A Delsarte–Yudin test of the axes through the shortest vectors of the Coxeter–Todd lattice as a ground state of 1/r⁶ on ℝP¹¹

N = 378 undirected axes in ℝ¹² act as classical particles. Two at an angle θ have the distance r = sin θ. The energy E sums 1/r⁶ over all 71253 pairs, and E₀ is its minimum. The candidate is the axes through the 756 shortest vectors of the Coxeter–Todd lattice, normalized, which are known to form a spherical 5-design.

Bounds are rounded outwards (lower ones down, upper ones up). Unlike other decimals, differences from a bound (also as percentages) use its printed value.

The lattice is integral with minimal norm 4, so the inner products are ±1, ±1/2 (a each), ±1/4 (b each) and 0. The design property gives 2 + a/2 + b/8 = 63 and 2 + a/8 + b/128 = 27/2, so a = 82 and b = 160. Opposite points share an axis, so the counts at ± each inner product are added and halved.

With t = cos²θ, a pair has f(t) = 1/(1 − t)³. The zonal polynomials of ℝP¹¹ are P₁ = (12t − 1)/11, P₂ = (224t² − 84t + 3)/143, P₃ = (384t³ − 288t² + 48t − 1)/143, P₄ = (12672t⁴ − 14784t³ + 5040t² − 504t + 7)/2431, … Decimals are calculated from unrounded values, and then rounded.
t | partners n | f | P₁ | P₂ | P₃ | P₄
0 | 135 | 1 | −1/11 | 3/143 | −1/143 | 7/2431
1/16 | 160 | 4096/3375 | −1/44 | −1/104 | 31/4576 | −383/113152
1/4 | 82 | 64/27 | 2/11 | −4/143 | −1/143 | 29/4862
So E/N = ½ Σ n f = 117799/450. The candidate's structure factors S_k = 1 + Σ n P_k are S₁ = 0, S₂ = 0, S₃ = 81/143, S₄ = 4725/3536, so it's a 2-design. Any configuration's S_k are sums of squares, and for h = Σ c_k P_k,
2E/N = 378c₀ − h(1) + Σ n (f − h) + Σ_(k≥1) c_k S_k.
A bound needs h ≤ f and c₁, c₂, … ≥ 0.

Interpolating f at its own 0, 1/16, 1/16, 1/4, 1/4 gives Newton coefficients 1, 11536/3375, 125696/16875, 18.9663, 40.9308, and h = 1.47427 + 8.23185 P₁ + 18.3633 P₂ + 19.1299 P₃ + 7.85217 P₄. It proves E₀/N ≥ 251.11, and misses the candidate by (c₃S₃ + c₄S₄)/2 ≈ 10.7.

In an ideal 3-design, the 377 partners would have Σt = 61/2, Σt² = 23/4, Σt³ = 71/64. Gauss quadrature puts them at the roots of 1600t² − 314t + 1, that is at 0.0032, 0.193, with weights 222.72, 154.28. Let h touch f nearby. The divided differences of f at 1/200, 1/200, 11/57, 11/57 are
order 0: 1.01515, 1.01515, 185193/97336, 185193/97336
order 1: 3.06076, 4.721, 7.07277
order 2: 8.83188, 12.5106
order 3: 19.5694
Newton's products expand as
t − 1/200 = 47/600 + (11/12) P₁
(t − 1/200)² = 14321/840000 + (803/2400) P₁ + (143/224) P₂
(t − 1/200)²(t − 11/57) = 16193/7660800 + 0.0752459 P₁ + (222937/638400) P₂ + (143/384) P₃
So h = 1.44685 + 7.23321 P₁ + 12.4721 P₂ + 7.28757 P₃. The slack f − h = (8122500/438857626247041)(t − 1/200)²(t − 11/57)²(1517230307 − 2490767938t + 1057333347t²)/(1 − t)³ is nonnegative on [0, 1). Hence E₀/N ≥ (378c₀ − h(1))/2 ≈ (378 × 1.44685 − 28.4397)/2, and
259.23 ≤ E₀/N ≤ 261.78.

These bounds differ by 2.55, which is 10% of the 25.5 saved over random positions. Of the slack, 0.1% comes from t = 0, 5.4% from t = 1/16, 13.3% from t = 1/4 and 81.2% from S₃.

Lower degrees give 242 (degree 1, contacts at 0.081) and 258.9 (degree 2, contacts at 0, 0.189).